Error bounds on the C2–C3 π bond order in the trans-stilbene radical cation

The trans-stilbene radical cation, C₁₄H₁₂⁺, has the SMILES C(=C/c1ccccc1)\c1ccccc1 when neutral, whose order numbers its heavy atoms. It is held planar, with these (y, z) in Å and their images under (y, z) → (−y, −z): C1 (−0.47, −0.51), C3 (0.20, 1.91), C4 (1.31, 2.81), C5 (1.12, 4.18), C6 (−0.19, 4.69), C7 (−1.30, 3.83), C8 (−1.12, 2.46). Hydrogens lie on the outer bisectors, with C–H = 1.09 Å. Ĥ is the Coulomb Hamiltonian of 7 of its 13 valence π electrons (88 electrons in all are frozen) in 8 orbitals: π₄² π₅² π₆² π₇¹ of Hartree–Fock (ROHF) in 6-31G, and the lowest 4 of the 7 virtual π combinations closest to the STO-3G space. Its rounded integrals define a finite-basis problem, not the continuum one. Energies are in mEh, with totals counted from E(ROHF) = −536.708 Eh. The spin-averaged Fock levels are π₄ −490 (16% each on C3 and C9), π₅ −486, π₆ −486, π₇ −321 (24% each on C1 and C2), π₈ −25 (18% each on C1 and C2), π₉ 92 (14% each on C12 and C6), π₁₀ 94 and π₁₁ 95. Percentages are uncertified weights of orbitals on atoms and, below, of vectors in excitations i → a of the ROHF determinant (only the largest are listed).

ψ is the lowest of 1176 ²Au states (in C₂h), and A is the C2–C3 π bond order, ½(u†v + v†u) summed over spin, for their atomic p_x orbitals u and v, averaged over its C₂h images. Operators are projected on these states. Atomic orbitals are the valence STO-3G functions, projected on all valence π orbitals, inactive ones included, and Löwdin-orthogonalized. Enclose ⟨A⟩ in ψ from the means E, a and standard deviations σ, Δ of Ĥ, A in trial states φ: Ritz vectors in the Hartree–Fock determinant's Krylov spaces. A sharp floor under the second level may be used. Bounds are rounded outwards. Widths are taken from the printed bounds; other table entries, intermediate steps and diagnostics use unrounded values.

As an exception, ratios quoted in the text come from the printed numbers. Bounds on sin θ are rounded up, and the worst-case cos θ down.

The one-electron matrix of A has the rounded eigenvalues −0.2141, −0.0241, 0 (×4), 0.0298, 0.1898, and the frozen electrons add 0.4767. Filling the unrounded ones from either end with 4 up spins and 3 down spins gives A₋ = 0 ≤ A ≤ A₊ = 0.917. Shell by shell, ROHF gives 0.4767 (frozen electrons) + 2×0.0809 (π₄) + 2×0.0023 (π₅) + 2×9×10⁻⁶ (π₆) − 0.1269 (π₇) ≈ 0.516. The determinant's Δ² = 2×0.105² (π₄ → π₈) + 0.106² (π₇ → π₉) + 0.0497² (π₇ → π₁₁) + 2×0.0203² (π₅ → π₈) + … ≈ 0.191², and its σ² = 183² is 16% π₅ π₆ → π₁₀ π₁₁, 5.4% π₄ π₅ → π₉ π₁₁ and 4.9% π₅² → π₁₀². The second ²Au level (85% π₆ → π₇), rounded down, is β = 55. A verified Cholesky factorization of Ĥ − β plus a rank-one term proves that only ψ lies below it (this step needs the whole matrix, and is not timed below).

Write ψ = φ cos θ + χ sin θ, with χ ⊥ φ. Any admixture of levels above β adds to the spread of φ's energy, so (Temple, Eckart) tan θ ≤ σ/(β − E), which for Krylov 2 is 60.26/(55 + 41.7): at worst, sin θ = 0.5289 and cos θ = 0.8486. If B ⪰ 0 has mean b in φ, Cauchy–Schwarz gives ⟨B⟩ ≥ ⟨ψ|B|φ⟩²/b ≥ (b cos θ − Δ sin θ)²/b for a positive bracket (Weinhold). Here a = 0.5161 and Δ = 0.1940. For B = A the bracket is 0.5161×0.8486 − 0.1940×0.5289 = 0.3354, so ⟨A⟩ ≥ 0.3354²/0.5161 ≈ 0.217. For B = 0.917 − A the bracket is 0.4009×0.8486 − 0.1940×0.5289 = 0.2376, so ⟨A⟩ ≤ 0.917 − 0.2376²/0.4009 ≈ 0.777.

The same steps for each trial state, with the milliseconds taken to find it, give:
φ | dimension | ms | E | σ | a | Δ | sin θ ≤ | lower | upper
ROHF | 1 | <0.1 | 0.0 | 183 | 0.5163 | 0.191 | 0.958 | A₋ | A₊
Krylov 2 | 2 | 3 | −41.7 | 60.3 | 0.5161 | 0.194 | 0.529 | 0.217 | 0.777
Krylov 4 | 4 | 6 | −45.5 | 14.3 | 0.5176 | 0.196 | 0.142 | 0.454 | 0.579
Krylov 6 | 6 | 9 | −45.8 | 5.25 | 0.5186 | 0.196 | 0.0520 | 0.497 | 0.540
Krylov 8 | 8 | 11 | −45.8 | 1.37 | 0.5188 | 0.196 | 0.0137 | 0.513 | 0.525
Krylov 12 | 12 | 16 | −45.8 | 0.0994 | 0.51893 | 0.196 | 0.000987 | 0.51854 | 0.51932

The ROHF value, 0.516339, is first excluded by Krylov 12, and that proves that correlation in this space raises ⟨A⟩ by 0.00220 to 0.00299. The width at Krylov 12 is 30% of 0.00261, the distance from ROHF's 0.51634 to the uncertified true 0.51895.

Diagonalization (uncertified) gives E₀ = −45.82 and ⟨A⟩ = 0.518949, and locates the slack. For some of the trial states, the table compares the bound on sin θ that an exact E₀ would allow with the true value, and then shows what the error χ is made of and how much it changes ⟨A⟩:
φ | E − E₀ | Eckart's √((E − E₀)/(β − E₀)) | true sin θ | χ | cosine of χ and (A − a)φ | linear term, sin 2θ ⟨χ, Aφ⟩ | ⟨A⟩ − a
Krylov 2 | 4.1 | 0.21 | 0.084 | 44% singles | 0.080 | 0.0026 | 0.0028
Krylov 4 | 0.30 | 0.055 | 0.029 | 86% singles | 0.12 | 0.0014 | 0.0014
Krylov 6 | 0.028 | 0.017 | 0.0072 | 56% singles | 0.12 | 0.00035 | 0.00035
Krylov 8 | 0.0017 | 0.0042 | 0.0017 | 64% doubles | 0.16 | 0.00011 | 0.00011
Krylov 12 | 1.3×10⁻⁵ | 0.00036 | 0.00018 | 67% singles | 0.29 | 2.0×10⁻⁵ | 2.0×10⁻⁵

At Krylov 4, the bound on sin θ is 4.9 times the truth: it allows for an error only 101 above E₀, while the root-mean-square excitation is 500.

With Krylov 12's sin θ ≤ 0.000987, the same quantity at some other places (* averaged over equivalent places) is bounded too:
place | range | ROHF | a | Δ | lower | upper
C1–C2 | [0.01, 0.969] | 0.606 | 0.59971 | 0.148 | 0.59942 | 0.60001
C3–C4* | [−0.2, 0.91] | 0.5429 | 0.53828 | 0.190 | 0.53790 | 0.53866
C4–C5* | [−0.35, 0.94] | 0.7075 | 0.68874 | 0.204 | 0.68833 | 0.68915
C5–C6* | [−0.11, 0.99] | 0.6329 | 0.62863 | 0.195 | 0.62824 | 0.62902
C6–C7* | [−0.12, 0.99] | 0.6219 | 0.61728 | 0.197 | 0.61689 | 0.61768
C7–C8* | [−0.36, 0.94] | 0.7188 | 0.70034 | 0.199 | 0.69994 | 0.70074
C9–C10* | [−0.19, 0.92] | 0.5365 | 0.53184 | 0.190 | 0.53146 | 0.53222

This proves the order C2–C3 < C9–C10 < C3–C4 < C1–C2 < C6–C7 < C5–C6 < C4–C5 < C7–C8.